17 free fermions in a floor plan of eight rectangles

A B C ·
· D · ·
E F G H

The lettered columns are 1, 2, 3 and 1 wide, and the rows, from the top, 2, 2 and 1 high. Spinless fermions fill the lowest 17 levels λₙ of the continuum −∇² in their union, which has hard walls. Bound each level and the total energy. How evenly do they spread?

Bounds are rounded outwards (lower ones down, upper ones up). Gaps and percentages come from the printed bounds.

With area 23, the Li–Yau bound on the sum is 2π×17²/23 ≥ 78.94. Cutting the region into rectangles, and freeing each side that isn't entirely wall, lowers every level. A rectangle's levels are π² times the sum of (half-waves/length)² along x and y:

piece | size | hard on | levels/π²
AB | 3×2 | left, top | (1/6)² + (1/4)² = 13/144; (1/2)² + (1/4)² = 5/16; (1/6)² + (3/4)² = 85/144; (5/6)² + (1/4)² = 109/144; (1/2)² + (3/4)² = 13/16; too high: (5/6)² + (3/4)² = 181/144
C | 3×2 | right, bottom, top | (1/6)² + (1/2)² = 5/18; (1/2)² + (1/2)² = 1/2; (5/6)² + (1/2)² = 17/18; (1/6)² + 1 = 37/36; (1/2)² + 1 = 5/4; too high: (7/6)² + (1/2)² = 29/18
D | 2×2 | left, right | (1/2)² + 0 = 1/4; (1/2)² + (1/2)² = 1/2; 1 + 0 = 1; (1/2)² + 1 = 5/4; 1 + (1/2)² = 5/4; too high: 1 + 1 = 2
E | 1×1 | left, bottom, top | (1/2)² + 1 = 5/4; too high: (3/2)² + 1 = 13/4
F | 2×1 | bottom | 0 + (1/2)² = 1/4; (1/2)² + (1/2)² = 1/2; 1 + (1/2)² = 5/4; too high: 0 + (3/2)² = 9/4
GH | 4×1 | right, bottom, top | (1/8)² + 1 = 65/64; (3/8)² + 1 = 73/64; too high: (5/8)² + 1 = 89/64

Hard partitions raise every level:

piece | size | levels/π²
ABC | 6×2 | (1/6)² + (1/2)² = 5/18; (1/3)² + (1/2)² = 13/36; (1/2)² + (1/2)² = 1/2; (2/3)² + (1/2)² = 25/36; (5/6)² + (1/2)² = 17/18; (1/6)² + 1 = 37/36; (1/3)² + 1 = 10/9; (1/2)² + 1 = 5/4; 1 + (1/2)² = 5/4; (2/3)² + 1 = 13/9; too high: (7/6)² + (1/2)² = 29/18
DF | 2×3 | (1/2)² + (1/3)² = 13/36; (1/2)² + (2/3)² = 25/36; 1 + (1/3)² = 10/9; (1/2)² + 1 = 5/4; 1 + (2/3)² = 13/9; too high: 1 + 1 = 2
E | 1×1 | too high: 1 + 1 = 2
GH | 4×1 | (1/4)² + 1 = 17/16; (1/2)² + 1 = 5/4; too high: (3/4)² + 1 = 25/16

Crouzeix–Raviart levels μₙ on triangles of diameter at most h give 1/λₙ ≤ 1/μₙ + (0.1893h)² (Liu). This proves λ₁₉ ≥ 14.6, which lets the Lehmann–Goerisch method turn 18 piecewise polynomial Ritz functions into lower bounds. Level by level, there are four lower bounds and two upper ones:

n | ≥ cut | ≥ enclosing 7×5 box | ≥ Liu | ≥ Lehmann | ≤ Ritz | ≤ partitioned
1 | 0.89 | 0.59 | 2.03 | 2.05678 | 2.05680 | 2.75
2 | 2.46 | 1.20 | 3.10 | 3.11988 | 3.11990 | 3.57
3 | 2.46 | 1.78 | 3.44 | 3.46733 | 3.46734 | 3.57
4 | 2.74 | 2.20 | 4.72 | 4.77333 | 4.77335 | 4.94
5 | 3.08 | 2.38 | 5.12 | 5.17483 | 5.17486 | 6.86
6 | 4.93 | 3.39 | 6.66 | 6.73960 | 6.73962 | 6.86
7 | 4.93 | 3.61 | 7.82 | 7.94484 | 7.94489 | 9.33
8 | 4.93 | 3.75 | 8.94 | 9.10912 | 9.10922 | 10.15
9 | 5.82 | 4.35 | 9.10 | 9.29779 | 9.29796 | 10.49
10 | 7.47 | 4.80 | 9.89 | 10.08750 | 10.08772 | 10.97
11 | 8.01 | 5.36 | 10.29 | 10.46595 | 10.46603 | 10.97
12 | 9.32 | 5.43 | 10.53 | 10.72641 | 10.72662 | 12.34
13 | 9.86 | 6.51 | 11.01 | 11.20826 | 11.20851 | 12.34
14 | 10.02 | 6.61 | 11.76 | 11.97416 | 11.97444 | 12.34
15 | 10.14 | 6.77 | 12.10 | 12.32012 | 12.32136 | 12.34
16 | 11.25 | 7.12 | 12.26 | 12.50085 | 12.50139 | 14.26
17 | 12.33 | 7.64 | 13.21 | 13.48648 | 13.48801 | 14.26

Below, bracketing sums the cut and partitioned columns, and the finer Liu row and the last row sum theirs. The other rows are separate runs. Rows with a polynomial degree use Lehmann–Goerisch and Ritz, on meshes that are plain or graded towards the re-entrant corners. Liu's totals are compared with the last upper bound.

method | size | total ≥ | total ≤ | gap/upper | time
bracketing | 6 and 4 pieces | 110 | 159 | 31% | –
Liu, h = 0.71 | 432 edges | 115.5 | – | 20% | 40 ms
Liu, h = 0.18 | 7344 edges | 141.9 | – | 1.8% | 0.9 s
degree 2 | 121 functions | no bound, as Ritz value 18 is 15.95 | 153.9 | – | 6 ms
degree 3 | 298 functions | 137.9 | 145.5 | 5.2% | 20 ms
degree 3, graded | 706 functions | 141.9 | 144.9 | 2.1% | 50 ms
degree 5, graded | 3206 functions | 144.4532 | 144.4581 | 0.0034% | 0.2 s

A uniform gas would have 0.739 particles per unit area. The trial determinant has these densities, uncertified and rounded one by one:

0.59 0.94 0.79    ·
   · 0.84    ·    ·
0.28 0.79 0.60 0.31